Using the spin of an open shell in a 2-RDM bound: 9 electrons in 6 orbitals of the carbon dioxide anion with its C–O3 bond stretched to 1.40 Å

The carbon dioxide anion (CO₂⁻, SMILES O=[C][O-], with its heavy atoms numbered from the left), with its C–O3 bond stretched from 1.25 to 1.40 Å. It lies in the xy plane. Bond lengths in Å: O1–C 1.25. We keep 9 electrons in 6 atom-centred combinations of ROHF/6-31G orbitals of the doublet, and freeze the other 14. They are 1 = sp(C→O3), 2 = sp(O3→C), 3 = p(O1), 4 = sp(C), 5 = p(O3), 6 = pz(O3).

H = Σ h_pq E_pq + ½ Σ (pq|rs)(E_pq E_rs − δ_qr E_ps), where E_pq = a_p†a_q + b_p†b_q, and a and b annihilate up and down electrons. Our bounds are for this finite model, defined by these rounded integrals, with h_pq = h_qp, (pq|rs) = (qp|rs) = (rs|pq) and all others zero. Repulsion integrals under 3 were replaced by their mean field. All energies are in millihartree.
h11 = −3760, h22 = −4608, h33 = −2725, h44 = −3143, h55 = −4040, h66 = −3979, h12 = −436, h13 = 2, h14 = 111, h15 = −29, h23 = −6, h24 = 136, h25 = −35, h34 = 127, h35 = 2, h45 = 130
(11|11) = 753, (11|22) = 510, (11|33) = 318, (11|44) = 579, (11|55) = 413, (11|66) = 434, (22|22) = 989, (22|33) = 231, (22|44) = 362, (22|55) = 746, (22|66) = 703, (33|33) = 784, (33|44) = 356, (33|55) = 218, (33|66) = 227, (44|44) = 642, (44|55) = 315, (44|66) = 333, (55|55) = 742, (55|66) = 628, (66|66) = 654
(12|12) = 15, (13|13) = 3, (14|14) = 72, (15|15) = 7, (16|16) = 21, (24|24) = 4, (25|25) = 61, (26|26) = 56, (34|34) = 5, (45|45) = 5, (46|46) = 5, (56|56) = 33
(11|12) = 38, (11|13) = −22, (11|14) = −47, (11|24) = −4, (11|25) = 4, (11|34) = 9, (11|45) = −10, (22|12) = −10, (22|13) = −15, (22|14) = −50, (22|15) = −11, (22|23) = 9, (22|24) = −11, (22|25) = 9, (22|34) = 7, (22|45) = −13, (33|13) = −6, (33|14) = −20, (33|15) = 14, (33|23) = 13, (33|24) = 7, (33|25) = 7, (33|35) = 3, (33|45) = 7, (44|12) = 16, (44|13) = −6, (44|15) = 5, (44|24) = 14, (44|25) = 7, (44|45) = 9, (55|12) = −16, (55|13) = −9, (55|14) = −33, (55|15) = −11, (55|23) = 6, (55|24) = −9, (55|25) = 7, (55|34) = 4, (55|45) = −9, (66|12) = −10, (66|13) = −10, (66|14) = −32, (66|15) = −7, (66|23) = 5, (66|24) = −8, (66|25) = 7, (66|34) = 5, (66|45) = −8
(12|14) = −6, (12|24) = −3, (12|45) = −3, (13|14) = 7, (14|15) = −11, (14|24) = 6, (14|25) = −13, (14|45) = 8, (15|25) = 4, (16|26) = 9, (24|25) = −3, (24|45) = 3

How cheaply can we narrow the window on the energy E of the lowest doublet, and how much comes from its spin alone? The variational 2-RDM (two-electron reduced density matrix) lower bound, or bootstrap, is a semidefinite program. Its unknowns are the one- and two-body moments (expectation values), and it minimizes ⟨H⟩ under conditions that the true state meets. The moments that it finds, the minimizer, need not be those of any state. They can be taken real, and averaged over spin rotations and the changes of orbitals' signs that leave H unchanged. For an open shell, averaging over rotations makes the program smaller but the bound weaker. We start with the sum rules ⟨N⟩ = 9, ⟨E_pq N⟩ = 9⟨E_pq⟩ and ⟨S²⟩ = ¾, and with ⟨O†O⟩ ≥ 0 for every O that removes two electrons (the P condition), adds two (Q) or moves one (G). Our plan from the start is to take the state with Sz = S in place of the average over rotations. In the first step we compare that with some cheap conditions, and then we set a target for the gap. At each later step we try further conditions, going on to larger ones, up to a limit, if none gains much. We shortlist them by their results, and from that list keep the cheapest that meets the target, or else the cheapest that gains at least two thirds as much as the best.

For orbital 1, say, α1 = a1†a1, β1 = b1†b1, α1′ = 1 − α1, n1 = E11, m1 = 2 − n1, q1 = n1 − 1, S1 is its spin, and z1 and s1 project on zero and single occupation. A configuration lists the number of electrons in each orbital. The upper bound comes from a trial state, here the lowest doublet eigenvector, at −18636.805. Its main configurations, with their weights rounded down, are 112122 33.2%, 022122 12.7%, 202122 10.5%, 111222 7.3%, 212022 6.4%, 112212 4.3%. Numbers are computed in floating point unless they are called proved. Proved bounds are rounded outwards. Unproved energies and gains can be off by 1 in their last digit, as we round them so that they add up. Working uses the printed numbers, an expectation value given without working uses the unrounded moments, and a 0 may be a small number rounded.

Step 1. P, Q and G give −18638.008, which leaves a gap of 1.203. We show a few of the moments, rounded, in units of 10⁻⁵. We mostly pick ones that differ a lot from the trial state's, or that a test below depends on.
moment | meaning | trial state | minimizer
S1·S4 | spin correlation of sp(C→O3) and sp(C) | −921 | −1219
S1·S5 | spin correlation of sp(C→O3) and p(O3) | 453 | 239
S1·S6 | spin correlation of sp(C→O3) and pz(O3) | 0 | 1
S2·S5 | spin correlation of sp(O3→C) and p(O3) | 674 | 931
S4·S6 | spin correlation of sp(C) and pz(O3) | 0 | 8
E41 | an electron from sp(C→O3) to sp(C) | 27482 | 27692
E45 | an electron from p(O3) to sp(C) | −34923 | −35161
Against the trial state, the minimizer changes the terms of H that move no electrons by −1.53. Among the others, it saves most on moving an electron from p(O3) to sp(C) (−0.53), then an electron from sp(C→O3) to sp(C) (−0.51), then an electron from p(O1) to sp(C→O3) (−0.34).

In this step we search separately for inequalities that involve the total spin, and reserve up to two numbered tests for them, even if other kinds of test promise more. To find the other numbered tests, we scan thousands of simple inequalities and equations at the minimizer, and pick a few that it breaks, favouring short ones with a large estimated gain.

(1) While pz(O3) holds one electron, the other orbitals have spin 0 or 1, to make ½ in all. Then S6·S = ½(S² + S6² − (S − S6)²) is ¾ or −¼. So S6·S ≤ ¾ s6.
⟨S6·S⟩ = ⟨¾ s6 + S1·S6 + S2·S6 + S3·S6 + S4·S6 + S5·S6⟩ = 10
⟨¾ s6 − S6·S⟩ = ¾(0) − 10 = −10, which is impossible. The trial state gives 0.

Erdahl's T1 condition is ⟨O†O + OO†⟩ ≥ 0 for any sum O of products of three annihilators. The three-body terms cancel. T2 is like T1, but for products of a creator followed by two annihilators. T2′ extends T2 by letting each of its two squares add its own single annihilators, on any of the same orbitals, to O. Braces limit O to some orbitals. Three sets in braces give the orbitals for each of O's three factors. Doublet or quartet limits O to that spin. We can ask that a few orbitals have a positive reduced density matrix, with only the electron numbers and spins that the other orbitals can complete. Its higher moments are new unknowns, shared with any other condition on those orbitals.
A condition's cost is its number of Lagrange multipliers: one for an equation or inequality, and r(r + 1)/2 for each spin block with r rows, which makes 2034 for P, Q and G. Its least eigenvalue is that of its matrix at the current minimizer, in the moments' units, with a row for each distinct product of operators. Its gain is the rise in the bound when we add it and solve again. A density matrix has a row for each allowed state. Higher moments are chosen to make the least eigenvalue as large as possible, even where kept conditions share them.
Instead of averaging over rotations, we can take the member |ψ⟩ of the multiplet with Sz = S. Its up and down moments are then separate unknowns, the sum rules say that N↑ − 5, N↓ − 4 and S₊ = Σ a_p†b_p annihilate it, and each block has one change in Sz instead of one spin.
To search for good orbitals for a type of condition, we estimate the gains of many choices, solve with up to three of the most promising, and list the best. Other candidates may just take the orbitals of a numbered test. In all we solve with 11 conditions, and list 7.
condition | cost | least eigenvalue | gain
(1) alone | 1 | – | 0.007
(1) for every choice of orbitals | 6 | – | 0.007
density matrices of {1,2,4}, {1,4,6} and {3,4,6} | 210 | −44 | 0.291
doublet T2 on {1,2,4} | 378 | −148 | 0.059
T1 on {1,2,3,4,5} | 875 | −219 | 0.318
T2′ on {1,2,3,4,5}†{1,2,4}{1,2,4} | 1660 | −191 | 0.365
P, Q and G for Sz = S | 5772 | – | 0.994
Taking Sz = S gains most in this table, but we put a low cap on the others' cost. Adding all of T1 instead would gain 0.412 at a cost of 2695. As planned, we take Sz = S from now on, and the gap falls to 0.209. We set a target of 0.02.

Step 2.
moment | meaning | trial state | minimizer
m5 | holes in p(O3) | 15210 | 15347
q2q4 | excess electrons in sp(O3→C) times excess electrons in sp(C) | 113 | 210
α4 − β4 | spin density of sp(C) | 55598 | 55500
α5 − β5 | spin density of p(O3) | 10323 | 10440
E45 | an electron from p(O3) to sp(C) | −34923 | −35022

(2) In a doublet, the spins of sp(C→O3) and sp(O3→C) are correlated equally along every axis, since 3 S1z S2z − S1·S2 has spin 2, which can't couple ½ to ½.
⟨3 S1z S2z − S1·S2⟩ = ⟨½ α1α2 − ½ β1α2 − ½ α1β2 + a1†b2†b1a2 + ½ β1β2⟩ = ½(22532) − ½(35713) − ½(32314) + 22498 + ½(492) = −3.5, which is impossible.

Spin-resolved P, Q and G count only the part of O|ψ⟩ whose spin equals its Sz = M ≥ 0. With O′ = [S₊, O] and O″ = [S₊, O′], its squared norm is ⟨O†O⟩ − ⟨O′†O′⟩/(2M + 2) + ⟨O″†O″⟩/(2(2M + 2)(2M + 3)). The quadrupole sum rules say that all two-body operators of spin 2 have zero expectation in a doublet.
We solve with 11 conditions, and list 9.
condition | cost | least eigenvalue | gain
quadrupole sum rules | 120 | – | 0.046
T2′ on {1,6} | 216 | −0.20 | 0.001
density matrices of {1,2,5}, {1,2,6}, {1,4,6} and {1,5,6} | 400 | – | 0.030
T2′ on {1,2,3,5}†{1}{2} | 440 | −5.4 | 0.009
spin-resolved P | 786 | −0.93 | 0.001
spin-resolved Q | 786 | 0 | 0.000
T2 on {1,2,3,4,5}†{1}{1,2,5} | 1370 | −10 | 0.019
T1 on {1,2}{3,4,5}{1,2,3,4} | 1496 | −23 | 0.053
spin-resolved G | 3294 | −15 | 0.081
We keep spin-resolved G, and the gap falls to 0.128.

Step 3.
moment | meaning | trial state | minimizer
m5 | holes in p(O3) | 15210 | 15307
q2q4 | excess electrons in sp(O3→C) times excess electrons in sp(C) | 113 | 185
α4 − β4 | spin density of sp(C) | 55598 | 55528
α5 − β5 | spin density of p(O3) | 10323 | 10419
E45 | an electron from p(O3) to sp(C) | −34923 | −34992

We solve with 13 conditions, and list 10.
condition | cost | least eigenvalue | gain
quadrupole sum rules | 120 | – | 0.012
T2′ on {4,6} | 216 | −0.09 | 0.000
density matrices of {1,4,6}, {2,4,6}, {3,4,6} and {4,5,6} | 400 | – | 0.000
spin-resolved P | 786 | 3.7 | 0.000
spin-resolved Q | 786 | 0 | 0.000
T2 on {1,2,3,4,5}†{2}{4,5} | 1040 | −6.0 | 0.004
T1 on {1,2}{3,4,5}{1,2,3,4} | 1496 | −12 | 0.025
T2′ on {1,4,6} | 1896 | −0.14 | 0.000
T1 on {1,2,3,4,5} | 2660 | −14 | 0.035
T2′ on {1,2,4,5}†{1,2,5}{1,2,5} | 3348 | −8.5 | 0.051
We keep T1 on {1,2,3,4,5}, and the gap falls to 0.093.

Step 4.
moment | meaning | trial state | minimizer
z6 | pz(O3) empty | 32 | 33
q2q4 | excess electrons in sp(O3→C) times excess electrons in sp(C) | 113 | 164
α4 − β4 | spin density of sp(C) | 55598 | 55541
α5 − β5 | spin density of p(O3) | 10323 | 10387
E45 | an electron from p(O3) to sp(C) | −34923 | −34971
Against the trial state, the minimizer changes the terms of H that move no electrons by −0.214. Among the others, it saves most on moving an electron from p(O3) to sp(C) (−0.096).

(3) X = β4 + α6′ − β6′ takes integer values, so X(X − 1) ≥ 0.
⟨½X(X − 1)⟩ = ⟨β6′ + β4α6′ − β4β6′ − α6′β6′⟩ = 34 + 7 − 10 − 33 = −2, which is impossible. The trial state gives 0.

We solve with 8 conditions, and list 7.
condition | cost | least eigenvalue | gain
(3) for every choice of orbitals | 30 | – | 0.000
quadrupole sum rules | 120 | – | 0.016
T2′ on {4,6} | 216 | −2.0 | 0.000
spin-resolved Q | 786 | 0 | 0.000
spin-resolved P | 786 | 4.9 | 0.000
T2 on {1,2,3,4,5}†{1,2}{1,2,5} | 3320 | −4.8 | 0.013
T2′ on {1,2,4,5}†{1,2,5}{1,2,5} | 3348 | −6.9 | 0.035
We keep T2′ on {1,2,4,5}†{1,2,5}{1,2,5}, and the gap falls to 0.058.

Step 5.
moment | meaning | trial state | minimizer
q2q4 | excess electrons in sp(O3→C) times excess electrons in sp(C) | 113 | 154
α4 − β4 | spin density of sp(C) | 55598 | 55575
α5 − β5 | spin density of p(O3) | 10323 | 10353
S2·S3 | spin correlation of sp(O3→C) and p(O1) | −20 | −13
E13 | an electron from p(O1) to sp(C→O3) | 13349 | 13377

(4) In a doublet, the spins of sp(O3→C) and p(O3) are correlated equally along every axis, since 3 S2z S5z − S2·S5 has spin 2, which can't couple ½ to ½.
⟨3 S2z S5z − S2·S5⟩ = ⟨−½ α2α5′ + ½ β2α5′ + ½ α2β5′ + a2†b5†b2a5 − ½ β2β5′⟩ = −½(2443) + ½(1439) + ½(9864) + (−449) − ½(7975) = −6.5, which is impossible.

We solve with 12 conditions, and list 9.
condition | cost | least eigenvalue | gain
quadrupole sum rules | 120 | – | 0.017
T2′ on {4,6} | 216 | −1.2 | 0.000
spin-resolved Q | 786 | 0 | 0.000
spin-resolved P | 786 | 6.2 | 0.000
T2′ on {4,5,6} | 1896 | −1.8 | 0.000
T2 on {1,2,3,4,5}†{1,2}{1,2,5} | 3320 | −2.1 | 0.001
T2 on {1,2,3,4,5}†{1,2}{1,2,4,5} | 7960 | −10 | 0.039
all of T1 | 8610 | −8.5 | 0.021
T2′ on {1,2,3,4,5}†{1,2}{2,4,5} | 8840 | −10 | 0.048
The last addition has cut the gain of T2 on {1,2,3,4,5}†{1,2}{1,2,5} from 0.013 to 0.001. We keep T2 on {1,2,3,4,5}†{1,2}{1,2,4,5}, and the gap falls to 0.019.

That meets the target. All three spin-resolved conditions and the quadrupole sum rules, in place of our additions, would leave 0.116. Leaving out each addition in turn would lose 0.006, 0.003, 0.000 and 0.039. So T2′ on {1,2,4,5}†{1,2,5}{1,2,5}, the costliest that the target can spare, could now be dropped, which would save 3348 and leave a gap of 0.019. For comparison, P, Q and G for Sz = S would leave 0.083 with all of T1 at a cost of 8610, or 0.000 with all of T2′ at a cost of 109632.

For the conditions that we kept, the Lagrange multipliers write H as a constant plus terms with nonnegative expectation values (a sum-of-squares certificate, too long to print). Rounding them and the trial state, checking in exact arithmetic and rounding the result outwards proves −18636.824 ≤ E ≤ −18636.804.
Evaluating the certificate in the trial state shows where the remaining gap is, rounded so as to add up: 0.001 in Q, 0.001 in G, 0.008 in spin-resolved G, 0.003 in T1 on {1,2,3,4,5}, 0.002 in T2′ on {1,2,4,5}†{1,2,5}{1,2,5} and 0.004 in T2 on {1,2,3,4,5}†{1,2}{1,2,4,5}. The other condition has under 0.001.